The terms of spin 0 of f⁶ with a reversed quadrupole force: a test of Hund's first rule by pair counting

Six electrons occupy the 14 states of one l = 3 shell, without spin–orbit coupling. They interact with the Slater–Condon parameters F₂ = −20, F₄ = 9 and F₆ = 1 (F₂ = F²/225, F₄ = F⁴/1089, F₆ = F⁶/7361.64, and F⁰ is dropped). Bound E, the lowest of the 46 terms of spin 0, and compare it with the term that Hund's rules pick.

Bounds are rounded outwards (lower ones down, upper ones up), and the certificate's collected terms down. Gaps and percentages come from the printed numbers.

H = Σ V_λ n_λ, where n_λ counts the pairs of orbital angular momentum λ, and the V_λ for λ = 0, 1, … are
¹S: 60 F₂ + 198 F₄ + 1716 F₆ = 2298
³P: 45 F₂ + 33 F₄ − 1287 F₆ = −1890
¹D: 19 F₂ − 99 F₄ + 715 F₆ = −556
³F: −10 F₂ − 33 F₄ − 286 F₆ = −383
¹G: −30 F₂ + 97 F₄ + 78 F₆ = 1551
³H: −25 F₂ − 51 F₄ − 13 F₆ = 28
¹I: 25 F₂ + 9 F₄ + F₆ = −418
Hund's term ⁷F occurs once and contains the determinant with m = 3, 2, 1, 0, −1, −2 up. That has n₁ = 15/7, n₃ = 5 and n₅ = 55/7, so E(⁷F) = −5745. Likewise m = 3, 2, 1 up and m = 3, 2, 1 down is a ¹Q state with n₂ = 2/7, n₃ = 2, n₄ = 111/77, n₅ = 7 and n₆ = 47/11, so E ≤ −279.

Minimizing ⟨H⟩ over mean n_λ ≥ 0, under conditions that every state obeys, bounds E from below. Of the 15 pairs, spin 0 makes Y = n₁ + n₃ + n₅ = S(S + 1)/2 + 3·6·4/8 = 9 triplets. So E ≥ −20346, at n₁ = 9 and n₂ = 6. The squares of the charge and spin multipoles of rank k ≤ 6 can't be negative: G_k = 6 + 2 Σ R_k n_λ ≥ 0 and G′_k = 18 + 2 (Σ_(λ odd) − 3 Σ_(λ even)) R_k n_λ ≥ 0, with the 6j symbol R_k = 7(−1)^λ{3 3 λ; 3 3 k}. With v particles unpaired (the seniority), the quasi-spin Casimir gives n₀ = (6 − v)(10 − v)/28. The levels divide into 1 with v = 0, 3 with v = 2, 16 with v = 4 and 26 with v = 6, so n₀ ≤ 15/7.

Each step imposes the violated condition that raises the bound most. Bounds come from the unrounded minima.
1. G₆ = 6 + (1716 n₀ − 1287 n₁ + 715 n₂ − 286 n₃ + 78 n₄ − 13 n₅ + n₆)/858 is −2.5 there. Imposing G₆ ≥ 0 gives E ≥ −17117, at n₁ = 48/7, n₂ = 6 and n₃ = 15/7. In its place, G₁ (which was −20) would give −18285, G₃ (which was −1.0) would give −19593 and G′₆ (which was −11) would give −19766.
2. G₁ = 6 − (12 n₀ + 11 n₁ + 9 n₂ + 6 n₃ + 2 n₄ − 3 n₅ − 9 n₆)/6 is −124/7 there. Imposing G₁ ≥ 0 gives E ≥ −12733, at n₁ ≈ 5.29, n₂ ≈ 2.39, n₅ ≈ 3.71 and n₆ ≈ 3.61. In its place, G′₆ (which was −8.0) would give −14202.
3. G₃ = 6 − (6 n₀ + 3 n₁ − n₂ − 3 n₃ − n₄ + 3 n₅ − n₆)/3 is −1 there. Imposing G₃ ≥ 0 gives E ≥ −12592, at n₁ ≈ 5.12, n₂ ≈ 2.27, n₃ = 1/2, n₅ ≈ 3.38 and n₆ ≈ 3.73.
Now all 13 hold. For a certificate, subtract the conditions with rounded multipliers, collect terms, and give all 15 pairs the lowest coefficient:
H ≥ H − 849.2 G₆ − 281.6 G₁ − 140.8 G₃ − 929.1 (Y − 9)
≥ 732.30 + 1444.40 n₀ − 888.24 n₁ − 888.20 n₂ − 888.24 n₃ + 1520.73 n₄ − 888.24 n₅ − 888.33 n₆
≥ 732.30 − 15·888.33 ≥ −12593. The unrounded certificate, which isn't printed, proves the stronger −12592.

The best S = 0 vector in 119 determinants, with n_λ ≈ 0.14, 2.98, 1.76, 2.59, 0.67, 3.43, 3.44, gives E ≤ −7596. Its excess of 4997 over −12593 comes from the certificate's terms (multiplier times value in the unrounded state), led by 849.2·2.42 for G₆ (41%), 2409.06·0.666 for n₄ (32%), 140.8·3.86 for G₃ (11%), 281.6·1.67 for G₁ (9%) and 2332.73·0.138 for n₀ (6%). The other 1% is rounding. The linear program (2 ms) leaves a gap of 270% of 1851, that vector's distance to ⁷F. For O cubic in the fermion operators, O†O + OO† ≥ 0 has no three-body part. These T1 and T2 conditions (80 ms) raise the bound to −10124 (gap 137%).
So −4379 ≤ E − E(⁷F) ≤ −1851, with the lower bound from the run with T1 and T2, whose own certificate isn't printed. The trial state proves that ⁷F isn't the ground term.

Lower and upper bounds on the lowest term of each spin, measured from ⁷F:
S | how many | linear program | + T1, T2 | at most
3 | 1 | −1233 | −1025 | 0
2 | 16 | −4060 | −3080 | −1080
1 | 56 | −5918 | −4117 | −2954
0 | 46 | −6847 | −4379 | −1851
⁷F is the only term with S = 3, so that row is exactly 0.
These bounds leave S = 2, 1 or 0 open for the ground state.